He⁺ in a narrow cone with a Robin wall: local-energy bounds

In atomic units, H = −½∇² − 2/r acts in the 3D continuum region r < 2, cos θ > √(3/5), with ∂ψ/∂r = −2ψ at r = 2 and ψ = 0 on the cone. Bound E, the lowest level with the angular factor 5cos³θ − 3cos θ, from both sides. Levels are counted within that sector.

Bounds are rounded outwards (lower ones down, upper ones up). Gaps come from the printed numbers.

The angular factor is an eigenfunction of the angular Laplacian with eigenvalue −12. Put r = 2x and write the radial function as r³ f(x). On 0 < x < 1,
  Hf = [−x f″ − 8f′ − 8f]/(8x).
The boundary condition is f′(1) = −7f(1). If f > 0 inside, E lies between the extremes of the local energy e = Hf/f (Barta). For e to stay finite, f needs f′(0) = −f(0) (the cusp).

For f = a₀ + a₁x + a₂x² that means a₀ + a₁ = 0 and 7a₀ + 8a₁ + 9a₂ = 0, so f = 9 − 9x + x². Then e = (27 − 4x)/(36 − 36x + 4x²), which is least at x = 0 and greatest at x = 1, so 0.75 ≤ E ≤ 5.75.

Degree 4 allows:
  f = 17 − 17x − 12x² + 18x³ − 5x⁴,
  f′ = −17 − 24x + 54x² − 20x³,
  f″ = −24 + 108x − 60x²,
  8x·Hf = 352x − 444x² + 76x³ + 40x⁴,
  e = (88 − 111x + 19x² + 10x³)/(34 − 34x − 24x² + 36x³ − 10x⁴).
Expand both polynomials in x^j(1 − x)^(4 − j):
j | numerator | denominator | ratio
0 | 88 | 34 | 2.588
1 | 241 | 102 | 2.363
2 | 214 | 78 | 2.744
3 | 67 | 22 | 3.045
4 | 6 | 2 | 3.000
The denominators are positive, so f has no other zero and e is a weighted mean of the ratios. Rows 1 and 3, rounded outwards, prove 2.362 ≤ E ≤ 3.046. Subdivision sharpens that to 2.511 ≤ E ≤ 3.005, with e least near x = 0.24.

Degree 6 does better:
  f = 57 − 57x − 47x² + 57x³ + 14x⁴ − 29x⁵ + 8x⁶,
  f′ = −57 − 94x + 171x² + 56x³ − 145x⁴ + 48x⁵,
  f″ = −94 + 342x + 168x² − 580x³ + 240x⁴,
  8x·Hf = 1302x − 1334x² − 1072x³ + 1628x⁴ − 392x⁵ − 64x⁶,
  e = (651 − 667x − 536x² + 814x³ − 196x⁴ − 32x⁵)/(228 − 228x − 188x² + 228x³ + 56x⁴ − 116x⁵ + 32x⁶).
Expand both polynomials in x^j(1 − x)^(6 − j):
j | numerator | denominator | ratio
0 | 651 | 228 | 2.8553
1 | 3239 | 1140 | 2.8412
2 | 5894 | 2092 | 2.8174
3 | 5020 | 1756 | 2.8588
4 | 2125 | 752 | 2.8258
5 | 445 | 156 | 2.8526
6 | 34 | 12 | 2.8333
Rows 2 and 3, rounded outwards, prove 2.8173 ≤ E ≤ 2.8588. Subdivision sharpens that to 2.8333 ≤ E ≤ 2.8553, with e least at x = 1.

The next level in the sector is Δ ≈ 5.78 higher. Polynomials fitted to flatten e about a numerical solution's energy, checked exactly, give:
degree | lower | upper | gap/Δ | seconds
4 | 2.75 | 2.95 | 0.035 | 0.007
6 | 2.8389 | 2.8405 | 2.8e-4 | 0.009
8 | 2.839660 | 2.839720 | 1.0e-5 | 0.01
10 | 2.83968867 | 2.83968957 | 1.6e-7 | 0.02

At E ≈ 2.840 the eigenfunction's series begins 1 − x − 0.818x² + 0.975x³ + 0.245x⁴ − 0.402x⁵, and f/57 begins 1 − x − 0.825x² + x³ + 0.246x⁴ − 0.509x⁵. The printed f of degree 6 has ⟨r⟩ ≈ 1.566, against 1.566 for the eigenfunction (both uncertified). Its bounds are 0.0038 Δ apart, while its mean energy is only 2.3e-8 Δ above E (from unrounded values).

Local-energy bounds on the same level as the outer wall moves:
outer wall's r | lower | upper
1.4 | 5.9460 | 5.9461
1.8 | 3.5504 | 3.5505
2 | 2.8396 | 2.8397
2.6 | 1.5823 | 1.5824